# A lower bound on the energy of every unrestricted Hartree–Fock determinant with a given spin projection: one B–C σ bond and two empty orbitals of the singlet [B]C

The singlet CH₃B (SMILES [B]C). Its heavy atoms lie along y. Bond lengths in Å: B–C 1.51. We keep 2 electrons in 4 localized RHF/6-31G orbitals, and freeze the other 12. Filled in the mean field: 1 = σ(B–C). Empty: 2 = px(B), 3 = pz(B), 4 = σ*(B–C).

H = Σ h_pq E_pq + ½ Σ (pq|rs) (E_pq E_rs − δ_qr E_ps), where E_pq = a†_p↑ a_q↑ + a†_p↓ a_q↓. It is defined by these rounded integrals, in units of 10 millihartree, with h_pq = h_qp and (pq|rs) = (qp|rs) = (rs|pq). Any others are zero.
h11 = −139, h22 = −64, h33 = −64, h44 = −37, h14 = 5
(11|11) = 68, (11|22) = 41, (11|33) = 41, (11|44) = 58, (22|22) = 48, (22|33) = 43, (22|44) = 42, (33|33) = 48, (33|44) = 42, (44|44) = 54
(12|12) = 2, (13|13) = 2, (14|14) = 12, (23|23) = 2, (24|24) = 3, (34|34) = 3
(11|14) = −5, (22|14) = 7, (33|14) = 7, (44|14) = −2
(12|24) = 2, (13|34) = 2

Proved bounds are rounded outwards, and the gaps between them come from the printed numbers. Means, estimates and other approximate numbers below are rounded one at a time, so a list of them can miss its exact total in the last digit, and one that shows as zero may just be small.

Let E be the lowest energy of any single determinant with one up and one down electron, whose orbitals are real combinations of these and may differ between the spins. A self-consistent field calculation finds only a stationary point. The aim is to prove how far below it the global minimum can be.

## The energy as a quadratic polynomial

A determinant is described by a density matrix γ for each spin, which is symmetric, has γ² = γ, and has the number of electrons as its trace. The mean-field determinant |2000⟩ has the energy −210. If δ↑ and δ↓ are the changes in γ from it, and δ is their sum, the energy changes by exactly
Σ_σ tr F_σ δ_σ + ½ Σ (pq|rs) δ_pq δ_rs − ½ Σ_σ Σ (pr|qs) δ_σpq δ_σrs.
Its Fock matrix F_σpq = h_pq + Σ (pq|rs)(γ↑ + γ↓)_rs − Σ (pr|qs) γ_σrs is
for both spins: F11 = −71, F22 = 16, F33 = 16, F44 = 67
The exchange term makes this polynomial non-convex. But we may add Σ_σ tr Λ_σ (γ_σ² − γ_σ) for any symmetric matrices Λ, as that is zero for every determinant. It adds tr Λ δ² to the quadratic part. If that makes it positive definite, completing the square gives a lower bound. We settle for the first such bound that comes within 2 millihartree of our upper bound, if one does.

## The natural multipliers

To cancel the linear terms among the filled orbitals and among the empty ones, take Λ = γ (μ − F) γ + (1 − γ)(F − μ)(1 − γ), where μ is free because the trace of δ_σ is zero. That leaves only the elements of F between filled and empty orbitals, which vanish at a stationary point. Choose μ to make the quadratic part as positive as possible:
for both spins, μ = −22: Λ11 = 49, Λ22 = 38, Λ33 = 38, Λ44 = 89

Two kinds of change are most likely to make the quadratic part negative, because they move the two spins oppositely and so cost no Coulomb energy. Let Δ = F_aa − F_ii, averaged over the spins that move. Rotating a filled orbital i towards an empty one a, with δ↑_ia = −δ↓_ia = x, gives 2x² (Δ − (ii|aa) − (ia|ia)). Moving occupation, with δ↑_aa = −δ↑_ii = −δ↓_aa = δ↓_ii = x, gives 2x² (Δ − ½ (ii|ii) − ½ (aa|aa) + (ia|ia)).

| i → a | Δ | bracket for rotating | bracket for moving occupation |
| --- | --- | --- | --- |
| 1 → 2 | 87 | 44 | 31 |
| 1 → 3 | 87 | 44 | 31 |
| 1 → 4 | 138 | 68 | 89 |

An exact Cholesky factorization shows that the quadratic part is positive definite on traceless δ↑ and δ↓. Its lowest eigenvalue, for tr δ↑² + tr δ↓² = 1, is about 14. There is no linear term, so E ≥ −210.00.

## What correlation adds

Let E′ be the lowest energy of any state of 2 electrons.

H is small enough to diagonalize numerically, so we use the ground state and its energy to choose a short trial state, allowing up to six configurations and 20 determinants in all. For an upper bound, mix these configurations, where |2000⟩ means a†_1↑ a†_1↓ acting on the vacuum, and so on:
φ1 = |2000⟩
φ2 = |0002⟩
The determinant |2000⟩ has the energy −2·139 + 68 = −210. By the Slater–Condon rules, the lower triangle of ⟨φi|H + 210|φj⟩ is
φ1: 0
φ2: 12, 190
Take ψ′ = 50 φ1 − 3 φ2. Then ⟨ψ′|H + 210|ψ′⟩ = −1890 and ⟨ψ′|ψ′⟩ = 2509, so E′ ≤ −210 − 1890/2509 ≤ −210.75.

So no such determinant comes within 0.75 of the true energy.

## Result

So it is proved that E = −210 exactly: the mean-field determinant is the global minimum.

# The same method for 6 electrons in 4 orbitals of S₃ as a chain with spacing 2.05 Å and an angle of 135°

S₃, as a chain with spacing 2.05 Å and an angle of 135°. It lies in the yz plane. We keep 6 electrons in 4 localized RHF/6-31G orbitals, and freeze the other 42. Filled in the mean field: 1 = σ(S2–S3), 2 = πx(S1–S2), 3 = p(S3). Empty: 4 = σ*(S2–S3).

H = Σ h_pq E_pq + ½ Σ (pq|rs) (E_pq E_rs − δ_qr E_ps), where E_pq = a†_p↑ a_q↑ + a†_p↓ a_q↓. It is defined by these rounded integrals, in units of 5 millihartree, with h_pq = h_qp and (pq|rs) = (qp|rs) = (rs|pq). Any others are zero.
h11 = −496, h22 = −328, h33 = −379, h44 = −358, h13 = −2, h14 = 2, h34 = −1
(11|11) = 105, (11|22) = 51, (11|33) = 68, (11|44) = 84, (22|22) = 71, (22|33) = 34, (22|44) = 45, (33|33) = 93, (33|44) = 73, (44|44) = 81
(12|12) = 1, (13|13) = 3, (14|14) = 20, (24|24) = 1, (34|34) = 4
(11|13) = 1, (11|14) = 8, (22|13) = −1, (22|14) = 10, (33|13) = 1, (33|14) = −16, (33|34) = −1, (44|13) = 1, (44|14) = −4
(12|24) = 1, (13|34) = −3

Let E be the lowest energy of any single determinant with three up and three down electrons, whose orbitals are real combinations of these and may differ between the spins.

## The energy as a quadratic polynomial

The mean-field determinant |2220⟩ has the energy −1533.
Its Fock matrix F_σpq = h_pq + Σ (pq|rs)(γ↑ + γ↓)_rs − Σ (pr|qs) γ_σrs is
for both spins: F11 = −157, F22 = −88, F33 = −85, F44 = 21, F13 = −2, F34 = −2

## The natural multipliers

Choose μ to make the quadratic part as positive as possible:
for both spins, μ = −27: Λ11 = 130, Λ22 = 61, Λ33 = 58, Λ44 = 48, Λ13 = 2

| i → a | Δ | bracket for rotating | bracket for moving occupation |
| --- | --- | --- | --- |
| 1 → 4 | 178 | 74 | 105 |
| 2 → 4 | 109 | 63 | 34 |
| 3 → 4 | 106 | 29 | 23 |

An exact Cholesky factorization shows that the quadratic part is positive definite on traceless δ↑ and δ↓. Its lowest eigenvalue, for tr δ↑² + tr δ↓² = 1, is about 11. Completing the square on the linear terms that remain puts the polynomial's minimum at most 0.18 below −1533, so E ≥ −1533.18.

Going downhill numerically from 40 random starts gets only about 0.18 below the mean field, so we keep the mean-field determinant.

## What correlation adds

Let E′ be the lowest energy of any state of 6 electrons.

H is small enough to diagonalize numerically, so we use the ground state and its energy to choose a short trial state, allowing up to six configurations and 20 determinants in all. For an upper bound, mix these configurations, where |22↑↓⟩ means a†_1↑ a†_1↓ a†_2↑ a†_2↓ a†_3↑ a†_4↓ acting on the vacuum, and so on:
φ1 = |2220⟩
φ2 = |0222⟩
φ3 = |22↑↓⟩ − |22↓↑⟩
The determinant |2220⟩ has the energy −2·496 − 2·328 − 2·379 + 105 + 71 + 93 + 4·51 + 4·68 + 4·34 − 2·1 − 2·3 = −1533. By the Slater–Condon rules, the lower triangle of ⟨φi|H + 1533|φj⟩ is
φ1: 0
φ2: 20, 246
φ3: −4, 0, 82
Take ψ′ = 50 φ1 − 4 φ2 + 2 φ3. Then ⟨ψ′|H + 1533|ψ′⟩ = −4536 and ⟨ψ′|ψ′⟩ = 2524, so E′ ≤ −1533 − 4536/2524 ≤ −1534.79.

So no such determinant comes within 1.61 of the true energy.

## Result

So −1533.18 ≤ E ≤ −1533.00 is proved for this Hamiltonian. No such determinant is more than 0.18 below the mean-field one.

# The same method for 6 electrons in 4 orbitals of S₃ as a chain with spacing 2.05 Å and an angle of 110°

S₃, as a chain with spacing 2.05 Å and an angle of 110°. It lies in the yz plane. We keep 6 electrons in 4 localized RHF/6-31G orbitals, and freeze the other 42. Filled in the mean field: 1 = σ(S2–S3), 2 = πx(S1–S2), 3 = p(S3). Empty: 4 = σ*(S2–S3).

H = Σ h_pq E_pq + ½ Σ (pq|rs) (E_pq E_rs − δ_qr E_ps), where E_pq = a†_p↑ a_q↑ + a†_p↓ a_q↓. It is defined by these rounded integrals, in units of 5 millihartree, with h_pq = h_qp and (pq|rs) = (qp|rs) = (rs|pq). Any others are zero.
h11 = −500, h22 = −336, h33 = −387, h44 = −362, h13 = 3, h14 = 7
(11|11) = 105, (11|22) = 53, (11|33) = 69, (11|44) = 85, (22|22) = 71, (22|33) = 37, (22|44) = 47, (33|33) = 93, (33|44) = 73, (44|44) = 80
(12|12) = 1, (13|13) = 3, (14|14) = 21, (24|24) = 1, (34|34) = 4
(11|14) = 6, (22|13) = −1, (22|14) = 9, (33|14) = −17, (44|14) = −4
(12|24) = 1, (13|34) = −3

Let E be the lowest energy of any single determinant with three up and three down electrons, whose orbitals are real combinations of these and may differ between the spins.

## The energy as a quadratic polynomial

The mean-field determinant |2220⟩ has the energy −1549.
Its Fock matrix F_σpq = h_pq + Σ (pq|rs)(γ↑ + γ↓)_rs − Σ (pr|qs) γ_σrs is
for both spins: F11 = −155, F22 = −86, F33 = −85, F44 = 22, F13 = 1, F14 = −1

## The natural multipliers

Choose μ to make the quadratic part as positive as possible:
for both spins, μ = −27: Λ11 = 128, Λ22 = 59, Λ33 = 58, Λ44 = 49, Λ13 = −1

| i → a | Δ | bracket for rotating | bracket for moving occupation |
| --- | --- | --- | --- |
| 1 → 4 | 177 | 71 | 105.5 |
| 2 → 4 | 108 | 60 | 33.5 |
| 3 → 4 | 107 | 30 | 24.5 |

An exact Cholesky factorization shows that the quadratic part is positive definite on traceless δ↑ and δ↓. Its lowest eigenvalue, for tr δ↑² + tr δ↓² = 1, is about 12. Completing the square on the linear terms that remain puts the polynomial's minimum at most 0.02 below −1549, so E ≥ −1549.02.

Going downhill numerically from 40 random starts gets only about 0.013 below the mean field, so we keep the mean-field determinant.

## What correlation adds

Let E′ be the lowest energy of any state of 6 electrons.

H is small enough to diagonalize numerically, so we use the ground state and its energy to choose a short trial state, allowing up to six configurations and 20 determinants in all. For an upper bound, mix these configurations, where |2220⟩ means a†_1↑ a†_1↓ a†_2↑ a†_2↓ a†_3↑ a†_3↓ acting on the vacuum, and so on:
φ1 = |2220⟩
φ2 = |0222⟩
The determinant |2220⟩ has the energy −2·500 − 2·336 − 2·387 + 105 + 71 + 93 + 4·53 + 4·69 + 4·37 − 2·1 − 2·3 = −1549. By the Slater–Condon rules, the lower triangle of ⟨φi|H + 1549|φj⟩ is
φ1: 0
φ2: 21, 241
Take ψ′ = 10 φ1 − φ2. Then ⟨ψ′|H + 1549|ψ′⟩ = −179 and ⟨ψ′|ψ′⟩ = 101, so E′ ≤ −1549 − 179/101 ≤ −1550.77.

So no such determinant comes within 1.75 of the true energy.

## Result

So −1549.02 ≤ E ≤ −1549.00 is proved for this Hamiltonian. No such determinant is more than 0.02 below the mean-field one.

# The same method for 6 electrons in 4 orbitals of S₃ as a chain with spacing 2.05 Å and an angle of 90°

S₃, as a chain with spacing 2.05 Å and an angle of 90°. It lies in the yz plane. We keep 6 electrons in 4 localized RHF/6-31G orbitals, and freeze the other 42. Filled in the mean field: 1 = σ(S2–S3), 2 = πx(S1–S2), 3 = p(S3). Empty: 4 = σ*(S2–S3).

H = Σ h_pq E_pq + ½ Σ (pq|rs) (E_pq E_rs − δ_qr E_ps), where E_pq = a†_p↑ a_q↑ + a†_p↓ a_q↓. It is defined by these rounded integrals, in units of 5 millihartree, with h_pq = h_qp and (pq|rs) = (qp|rs) = (rs|pq). Any others are zero.
h11 = −499, h22 = −344, h33 = −393, h44 = −365, h13 = 7, h14 = 11
(11|11) = 104, (11|22) = 54, (11|33) = 69, (11|44) = 84, (22|22) = 71, (22|33) = 40, (22|44) = 48, (33|33) = 95, (33|44) = 73, (44|44) = 80
(12|12) = 1, (13|13) = 3, (14|14) = 21, (24|24) = 1, (34|34) = 4
(11|13) = −1, (11|14) = 6, (22|13) = −2, (22|14) = 8, (33|14) = −18, (44|14) = −4
(12|24) = 1, (13|34) = −3

Let E be the lowest energy of any single determinant with three up and three down electrons, whose orbitals are real combinations of these and may differ between the spins.

## The energy as a quadratic polynomial

The mean-field determinant |2220⟩ has the energy −1558.
Its Fock matrix F_σpq = h_pq + Σ (pq|rs)(γ↑ + γ↓)_rs − Σ (pr|qs) γ_σrs is
for both spins: F11 = −153, F22 = −86, F33 = −83, F44 = 19, F13 = 2, F14 = −1

## The natural multipliers

Choose μ to make the quadratic part as positive as possible:
for both spins, μ = −27: Λ11 = 126, Λ22 = 59, Λ33 = 56, Λ44 = 46, Λ13 = −2

| i → a | Δ | bracket for rotating | bracket for moving occupation |
| --- | --- | --- | --- |
| 1 → 4 | 172 | 67 | 101 |
| 2 → 4 | 105 | 56 | 30.5 |
| 3 → 4 | 102 | 25 | 18.5 |

An exact Cholesky factorization shows that the quadratic part is positive definite on traceless δ↑ and δ↓. Its lowest eigenvalue, for tr δ↑² + tr δ↓² = 1, is about 8.7. Completing the square on the linear terms that remain puts the polynomial's minimum at most 0.02 below −1558, so E ≥ −1558.02.

Going downhill numerically from 40 random starts gets only about 0.013 below the mean field, so we keep the mean-field determinant.

## What correlation adds

Let E′ be the lowest energy of any state of 6 electrons.

H is small enough to diagonalize numerically, so we use the ground state and its energy to choose a short trial state, allowing up to six configurations and 20 determinants in all. For an upper bound, mix these configurations, where |2220⟩ means a†_1↑ a†_1↓ a†_2↑ a†_2↓ a†_3↑ a†_3↓ acting on the vacuum, and so on:
φ1 = |2220⟩
φ2 = |0222⟩
The determinant |2220⟩ has the energy −2·499 − 2·344 − 2·393 + 104 + 71 + 95 + 4·54 + 4·69 + 4·40 − 2·1 − 2·3 = −1558. By the Slater–Condon rules, the lower triangle of ⟨φi|H + 1558|φj⟩ is
φ1: 0
φ2: 21, 234
Take ψ′ = 10 φ1 − φ2. Then ⟨ψ′|H + 1558|ψ′⟩ = −186 and ⟨ψ′|ψ′⟩ = 101, so E′ ≤ −1558 − 186/101 ≤ −1559.84.

So no such determinant comes within 1.82 of the true energy.

## Result

So −1558.02 ≤ E ≤ −1558.00 is proved for this Hamiltonian. No such determinant is more than 0.02 below the mean-field one.

# The same method for some out-of-plane π and unpaired electrons of Cr(CO)(CH₃)₂ with its Cr–C8 bond stretched to 4.25 Å

Cr(CO)(CH₃)₂, trigonal planar at the metal, with its Cr–C8 bond stretched from 2.05 to 4.25 Å. Its heavy atoms lie in the yz plane. Bond lengths in Å: C2–O 1.15. We keep 4 electrons in 4 localized ROHF/def2-SVP orbitals of the triplet, and freeze the other 52. Filled in the mean field: 1 = π(C2–O). Half filled: 2 = dyz(Cr), 3 = dxy(Cr). Empty: 4 = π*(C2–O).

H = Σ h_pq E_pq + ½ Σ (pq|rs) (E_pq E_rs − δ_qr E_ps), where E_pq = a†_p↑ a_q↑ + a†_p↓ a_q↓. It is defined by these rounded integrals, in units of 5 millihartree, with h_pq = h_qp and (pq|rs) = (qp|rs) = (rs|pq). Any others are zero.
h11 = −351, h22 = −338, h33 = −337, h44 = −268, h14 = 7
(11|11) = 129, (11|22) = 40, (11|33) = 38, (11|44) = 103, (22|22) = 152, (22|33) = 145, (22|44) = 56, (33|33) = 161, (33|44) = 53, (44|44) = 110
(14|14) = 27, (23|23) = 6
(11|14) = −23, (11|34) = 1, (22|14) = 8, (22|34) = −1, (33|14) = 8, (33|34) = −1, (44|14) = 4, (44|34) = 1

Let E be the lowest energy of any single determinant with three up and one down electron, whose orbitals are real combinations of these and may differ between the spins.

## The energy as a quadratic polynomial

The mean-field determinant |2↑↑0⟩ has the energy −953.
Its Fock matrix F_σpq = h_pq + Σ (pq|rs)(γ↑ + γ↓)_rs − Σ (pr|qs) γ_σrs is
for spin up: F11 = −144, F22 = −119, F33 = −122, F44 = 20, F34 = 1
for spin down: F11 = −144, F22 = 39, F33 = 45, F44 = 20

## The natural multipliers

Choose μ to make the quadratic part as positive as possible:
for spin up, μ = −27: Λ11 = 117, Λ22 = 92, Λ33 = 95, Λ44 = 47
for spin down, μ = −67: Λ11 = 77, Λ22 = 106, Λ33 = 112, Λ44 = 87

When only one spin can move, either kind gives x² (Δ − (ii|aa) + (ia|ia)).

| i → a | Δ | bracket for rotating | bracket for moving occupation |
| --- | --- | --- | --- |
| 1 → 2, down only | 183 | 143 | 143 |
| 1 → 3, down only | 189 | 151 | 151 |
| 1 → 4 | 164 | 34 | 71.5 |
| 2 → 4, up only | 139 | 83 | 83 |
| 3 → 4, up only | 142 | 89 | 89 |

An exact Cholesky factorization shows that the quadratic part is positive definite on traceless δ↑ and δ↓. Its lowest eigenvalue, for tr δ↑² + tr δ↓² = 1, is about 5.3. Completing the square on the linear terms that remain puts the polynomial's minimum at most 0.02 below −953, so E ≥ −953.02.

Going downhill numerically from 40 random starts gets only about 0.011 below the mean field, so we keep the mean-field determinant.

## What correlation adds

Let E′ be the lowest energy of any state of 4 electrons.

H is small enough to diagonalize numerically, so we use the ground state and its energy to choose a short trial state, allowing up to six configurations and 20 determinants in all. For an upper bound, mix these configurations, where |2↑↑0⟩ means a†_1↑ a†_1↓ a†_2↑ a†_3↑ acting on the vacuum, and so on:
φ1 = |2↑↑0⟩
φ2 = |0↑↑2⟩
The determinant |2↑↑0⟩ has the energy −2·351 − 338 − 337 + 129 + 2·40 + 2·38 + 145 − 6 = −953. By the Slater–Condon rules, the lower triangle of ⟨φi|H + 953|φj⟩ is
φ1: 0
φ2: 27, 209
Take ψ′ = 50 φ1 − 6 φ2. Then ⟨ψ′|H + 953|ψ′⟩ = −8676 and ⟨ψ′|ψ′⟩ = 2536, so E′ ≤ −953 − 8676/2536 ≤ −956.42.

So no such determinant comes within 3.4 of the true energy.

## Result

So −953.02 ≤ E ≤ −953.00 is proved for this Hamiltonian. No such determinant is more than 0.02 below the mean-field one.

# The same method for 6 electrons in 4 orbitals of alanine with its C4–O6 bond stretched to 3.25 Å

Alanine (C₃H₇NO₂, SMILES CC(N)C(=O)O, with its heavy atoms numbered from the left), with its C4–O6 bond stretched from 1.34 to 3.25 Å. Bond lengths in Å: C4–O5 1.20. We keep 6 electrons in 4 localized RHF/6-31G orbitals, and freeze the other 42. Filled in the mean field: 1 = π(C4–O5), 2 = p(O6), 3 = σ(C4–O6). Empty: 4 = σ*(O5–C4–O6).

H = Σ h_pq E_pq + ½ Σ (pq|rs) (E_pq E_rs − δ_qr E_ps), where E_pq = a†_p↑ a_q↑ + a†_p↓ a_q↓. It is defined by these rounded integrals, in units of 10 millihartree, with h_pq = h_qp and (pq|rs) = (qp|rs) = (rs|pq). Any others are zero.
h11 = −199, h22 = −246, h33 = −222, h44 = −176, h13 = −4, h14 = −2, h34 = −31
(11|11) = 64, (11|22) = 15, (11|33) = 21, (11|44) = 43, (22|22) = 76, (22|33) = 53, (22|44) = 28, (33|33) = 49, (33|44) = 34, (44|44) = 46
(13|13) = 2, (14|14) = 12, (23|23) = 3, (24|24) = 1, (34|34) = 14
(11|14) = −13, (11|34) = −11, (22|13) = 5, (22|14) = 5, (22|34) = 20, (33|13) = 2, (33|14) = 6, (33|34) = 12, (44|13) = −3, (44|14) = 2, (44|34) = −7
(13|14) = −3, (13|34) = 4, (23|24) = 1

Let E be the lowest energy of any single determinant with three up and three down electrons, whose orbitals are real combinations of these and may differ between the spins.

## The energy as a quadratic polynomial

The mean-field determinant |2220⟩ has the energy −799.
Its Fock matrix F_σpq = h_pq + Σ (pq|rs)(γ↑ + γ↓)_rs − Σ (pr|qs) γ_σrs is
for both spins: F11 = −65, F22 = −37, F33 = −30, F44 = 7, F13 = 8, F14 = 3, F34 = 1

## The natural multipliers

Choose μ to make the quadratic part as positive as possible:
for both spins, μ = −5: Λ11 = 60, Λ22 = 32, Λ33 = 25, Λ44 = 12, Λ13 = −8

| i → a | Δ | bracket for rotating | bracket for moving occupation |
| --- | --- | --- | --- |
| 1 → 4 | 72 | 17 | 29 |
| 2 → 4 | 44 | 15 | −16 |
| 3 → 4 | 37 | −11 | 3.5 |

Here the quadratic part isn't positive. Its lowest eigenvalue, for tr δ↑² + tr δ↓² = 1, is about −14. For example, with the nonzero elements
δ↑22 = 1, δ↑33 = 1, δ↑44 = −2, δ↑34 = 1, δ↓22 = −1, δ↓33 = −1, δ↓44 = 2, δ↓34 = −1
it is −175. Either there is a lower determinant, or these multipliers are too weak to show that there isn't.

## A lower determinant

Going downhill numerically from 40 random starts, and keeping the lowest result, leads to these orbitals, as unnormalized combinations of orbitals 1 to 4:
for spin up: (1, 0, 0, −0.15), (0, 1, 0, 0) and (0, 0, 1, −0.65)
for spin down: (1, 0, 0, 0), (0, 1, 0, 0) and (0, 0, 1, 0.36)
Its occupations are about (1.98, 2.00, 1.59, 0.42), and its mean of S² is about 0.64. Evaluating its energy exactly gives E ≤ −801.85, which is about 2.85 below the mean field.

Its Fock matrix, which the working uses unrounded, has these elements, apart from any that round to zero:
for spin up: F11 = −58.3, F22 = −52.5, F33 = −18.6, F44 = −2, F13 = 10.4, F14 = 3.3, F34 = 16.7
for spin down: F11 = −50, F22 = −54.3, F33 = −44.2, F44 = 14.5, F13 = 2.3, F14 = 0.7, F34 = −24

With the same rule for Λ about this determinant, the best choice is μ = −18 for spin up and μ = −3 for spin down.

The quadratic part's lowest eigenvalue is then about −7.0, which isn't enough.

## Using the limits on the occupations

So far nothing says directly that each occupation lies between 0 and 1. The term (pp|pp) δ↑_pp δ↓_pp can then be negative even for a filled or an empty orbital, by taking one spin's occupation outside that range. But γ↑_pp γ↓_pp and (1 − γ↑_pp)(1 − γ↓_pp) are nonnegative, so we may subtract multiples of them, which cancels part of that term. Tuning for the most positive quadratic part, with a penalty on large multiples, and then rounding, subtract
5(1 − γ↑33)(1 − γ↓33) + 46 γ↑44 γ↓44

With the same rule for Λ about this determinant, the best choice is μ = −19 for spin up and μ = 6 for spin down.

The quadratic part's lowest eigenvalue is then about −4.8, which isn't enough.

## Tuning all the multipliers

Large enough multipliers always make the quadratic part positive, but they leave a linear term, and completing the square then costs something. Tuning all the multipliers numerically for the best bound, with a safety margin so that the quadratic part stays positive when they are rounded, gives
for spin up: Λ11 = 50.1, Λ22 = 39.4, Λ33 = 42, Λ44 = 22.4, Λ13 = −4.9, Λ14 = 0.3, Λ34 = −2.2
for spin down: Λ11 = 53.4, Λ22 = 40.3, Λ33 = 45.1, Λ44 = 18.5, Λ13 = −4, Λ14 = −0.3, Λ34 = −4.4
and, in place of any earlier ones, the nonnegative products to subtract are 88.5(1 − γ↑11)(1 − γ↓11) + 31.1(1 − γ↑22)(1 − γ↓22).

An exact Cholesky factorization shows that the quadratic part is positive definite on traceless δ↑ and δ↓. Its lowest eigenvalue, for tr δ↑² + tr δ↓² = 1, is about 0.12. Completing the square on the linear terms that remain puts the polynomial's minimum at most 4.25 below −801.85, so E ≥ −806.10.

That leaves room for a lower determinant, so we try 260 more random starts, but they do no better than the first 40.

## Result

So −806.10 ≤ E ≤ −801.85 is proved for this Hamiltonian. No such determinant is more than 4.25 below the one that was found.